Delsarte–Yudin bounds for 32 quaternionic lines on ℍP² with the Coulomb repulsion 1/r

N = 32 lines in quaternionic 3-space act as classical particles. Unit vectors x and y have the distance r = √(1 − |⟨x,y⟩|²). The energy E sums 1/r over all 496 pairs, and E₀ is its minimum.

Bounds are rounded outwards (lower ones down, upper ones up). Gaps come from the printed bounds, and shares of the gap are rounded so that they add up.

With t = |⟨x,y⟩|², a pair has f(t) = 1/(1 − t)^(1/2). The zonal polynomials of ℍP² are P₁ = (3t − 1)/2, P₂ = (28t² − 21t + 3)/10, P₃ = (30t³ − 36t² + 12t − 1)/5, P₄ = (99t⁴ − 165t³ + 90t² − 18t + 1)/7, … By the addition theorem, each structure factor S_k = 1 + (1/16) Σ_pairs P_k(t) is a sum of squares. For h = Σ c_k P_k,
E = 512 c₀ − 16 h(1) + Σ_pairs (f − h) + 16 Σ_(k≥1) c_k S_k,
so E₀ ≥ 512 c₀ − 16 h(1) if h ≤ f and c₁, c₂, … ≥ 0.

Where should h touch f? The uniform moments are ⟨t^j⟩ = 1/3, 1/7, 1/14, … If S₁ to S_m vanished, a particle's 31 partners would have Σ t^j = 32⟨t^j⟩ − 1 = 29/3, 25/7, 9/7, … up to j = m. Rule m, the Gauss or Radau quadrature for these sums, puts w partners at each root t of a polynomial. As f's derivatives are nonnegative, its Hermite interpolant there is an h ≤ f. Each has c_k ≥ 0, and proves E₀ ≥ 16 Σ w f. The last column is the rule's own 1 + Σ w P_(m+1)(t), which no real configuration can make negative. All entries are calculated from the unrounded t and w.
m | polynomial | t (w) | f(t) | lower bound | S_(m+1)
1 | 93t − 29 | 0.312 (31) | 1.205 | 597.90 | −1.6
2 | t(203t − 75) | 0 (4.84), 0.369 (26.16) | 1.000, 1.259 | 604.567 | 0.20
At m = 3, 476t² − 147t − 9 has a root outside (0, 1). Rule 2 has S₄ = 2.3, S₅ = 0.27, S₆ = 1.2, S₇ = 0.82, S₈ = 1.3, and nothing negative up to k = 14, so by duality those degrees add nothing.

For an explicit h of degree 2, round the nodes to 0, 0.35, 0.35 (doubled where h is tangent). Calculated unrounded and shown to 6 decimals, f's divided differences are
order 0: 1, 1.240347, 1.240347
order 1: 0.686707, 0.954113
order 2: 0.764019
h = 1 + 0.686707t + 0.764019t(t − 0.35)
= 1 + 0.4193t + 0.764019t²
= 1.248912 + 0.661543 P₁ + 0.272864 P₂.
Here f − h = t(t − 0.35)² f⁽³⁾(ξ)/6 ≥ 0, h(1) = 2.183319 and E₀ ≥ 604.50.

The best of 1000 numerical descents has, numerically, 19 kinds of site, with t from 0.002 to 0.439. Its verified energy gives 604.567 ≤ E₀ ≤ 605.036. Random positions average 629.84, so the correlation energy (the amount that the upper bound saves) is 24.80. Relative to the correlation energy, the gap is 29% at degree 1 and 1.9% at 2.

Of the remaining gap of 0.469, Σ (f − h) supplies 66.7% (all shares are uncertified, and from unrounded values). Here the trial's pairs are assigned to the relaxed optimum's nearest shell in t:
r | partners, relaxed | partners, trial | share of gap
0.794 | 26.2 | 25.31 | 27.8%
1.000 | 4.84 | 5.69 | 38.9%
The S_k supply 33.3%. Forbidding P_k at degree 2 adds the last column to the relative gap. A 0 means zero within the solvers' tolerance.
k | c_k | relaxed S_k | trial S_k | share of gap | loss
1 | 0.672 | 0 | 0.00015 | 0.3% | 438%
2 | 0.287 | 0 | 0.034 | 33.0% | 27%

No slack term can exceed the gap, so a ground state has every r ≥ 0.42 (by interval bounds on the last f − h; the trial's least is 0.749) and S₁ ≤ 0.469/(16c₁) ≤ 0.044.